A metal ion with 11 nuclei, in a field

An electron spin 1/2 has H = 200 Sᶻ + Σ A S·I (model values, MHz) with 1 × ⁵⁹Co (I = 7/2, A = 60), 6 × ¹⁹F (I = 1/2, A = 2) and 4 × ¹⁴N (I = 1, A = −4). Bound the lowest energy E at M = Sᶻ + Σ Iᶻ = −7, 0 and 5.

Bounds are rounded outwards (lower ones down, upper ones up), and the pieces' minima and the coefficients in Hψ/ψ are rounded down. Gains and percentages come from the printed bounds.

A star of bonds has no sign problem, so by Perron–Frobenius each group's total spin K is maximal in the lowest state, K = (7/2, 3, 4). Give each a piece A S·K + βSᶻ − μm, with m = Sᶻ + Kᶻ. These sum to H − μM if Σβ = 200 + 2μ, and then E ≥ μM + the sum of their minima. Their lower Breit–Rabi levels are −A/4 − μm − ½√(A²(K+½)² + 2Aβm + β²), or AK/2 ± β/2 − μm in the stretched states m = ±(K+½). With μ = 0, β = (193, 7, 0) gives E ≥ −217.688 − 6.981 − 8.000 = −232.669 at every M.

Barta's bound is E ≥ min Hψ/ψ for any ψ > 0, with the off-diagonal elements made negative. View a group as 2K qubits with n up, and take ψ = Π zⁿ. To the diagonal energy, flip-flops add −Σ|A|z(2K − n)/2 with the electron up, and −Σ|A|n/(2z) with it down.

M = −7. The basis state Sᶻ = −1/2, Kᶻ = (1/2, −3, −4) gives E ≤ −(200 + 60×1/2 − 2×3 + 4×4)/2 = −120. With μ = −21 the minima are:
  A = 60, β = 208.3, at m = 0: −15 − ½√(240² + 208.3²) ≥ −173.894
  A = 2, β = −14.7, at m = −7/2 (stretched): 3 + 7.35 − 73.5 ≥ −63.150
  A = −4, β = −35.6, at m = −9/2 (stretched): −8 + 17.8 − 94.5 ≥ −84.700
So E ≥ −173.894 − 63.150 − 84.700 + 147 = −174.744. With z = (1.07, 0.0176, 0.0334), Hψ/ψ is at least:
  electron up, Σn = 3: −225.34 + 62.1n₁ + 1.017n₂ − 1.934n₃, least at (0, 0, 3): −231.142
  electron down, Σn = 4: 0 − 58.038n₁ − 57.819n₂ − 57.881n₃, least at (4, 0, 0): −232.152
So E ≥ −232.152 by Barta. Diagonalizing 25 states certifies [−174.685, −174.684], with ⟨Kᶻ⟩ ≈ (0.32, −3.00, −3.99).

M = 0. The basis state Sᶻ = −1/2, Kᶻ = (7/2, 1, −4) gives E ≤ −(200 + 60×7/2 + 2×1 + 4×4)/2 = −214. With μ = −0.9 the minima are:
  A = 60, β = 189, at m = 3: −15 + 2.7 − ½√(240² + 68040 + 189²) ≥ −213.149
  A = 2, β = 15, at m = 1/2: −0.5 + 0.45 − ½√(7² + 30 + 15²) ≥ −8.768
  A = −4, β = −5.8, at m = −9/2 (stretched): −8 + 2.9 − 4.05 ≥ −9.150
So E ≥ −213.149 − 8.768 − 9.150 = −231.067. With z = (1.57, 1.57, 1), Hψ/ψ is at least:
  electron up, Σn = 10: −355.12 + 77.1n₁ + 2.57n₂, least at (0, 2, 8): −349.98
  electron down, Σn = 11: 0 − 49.109n₁ − 1.637n₂, least at (7, 4, 0): −350.311
So E ≥ −350.311 by Barta. Diagonalizing 94 states certifies [−229.3567, −229.3566], with ⟨Kᶻ⟩ ≈ (3.46, 1.00, −4.00).

M = 5. The basis state Sᶻ = −1/2, Kᶻ = (7/2, 3, −1) gives E ≤ −(200 + 60×7/2 + 2×3 + 4×1)/2 = −210. With μ = 1.6 the minima are:
  A = 60, β = 165, at m = 3: −15 − 4.8 − ½√(240² + 59400 + 165²) ≥ −209.685
  A = 2, β = 6, at m = 5/2: −0.5 − 4 − ½√(7² + 60 + 6²) ≥ −10.521
  A = −4, β = 32.2, at m = −3/2: 1 + 2.4 − ½√(18² + 386.4 + 32.2²) ≥ −17.500
So E ≥ −209.685 − 10.521 − 17.500 + 8 = −229.706. With z = (1.9, 86, 44), Hψ/ψ is at least:
  electron up, Σn = 15: −1619 + 87n₁ + 87n₂ + 86n₃, least at (7, 0, 8): −322
  electron down, Σn = 16: 0 − 45.79n₁ − 1.012n₂ + 1.954n₃, least at (7, 6, 3): −320.74
So E ≥ −322 by Barta. Diagonalizing 49 states certifies [−225.8682, −225.8681], with ⟨Kᶻ⟩ ≈ (3.45, 3.00, −0.99).

Each bound's distance from the upper end of E's enclosure, relative to that end's gain below the basis state. The last two bounds optimize a log ψ that is quadratic in the n's:
M | gain | pieces | Barta | quadratic, lower | quadratic, upper
−7 | 54.684 | 0.11% | 105% | −174.685 (<0.01%) | −174.684 (<0.01%)
0 | 15.3566 | 11% | 788% | −231.61 (15%) | −229.3560 (<0.01%)
5 | 15.8681 | 24% | 606% | −228.89 (19%) | −225.8667 (<0.01%)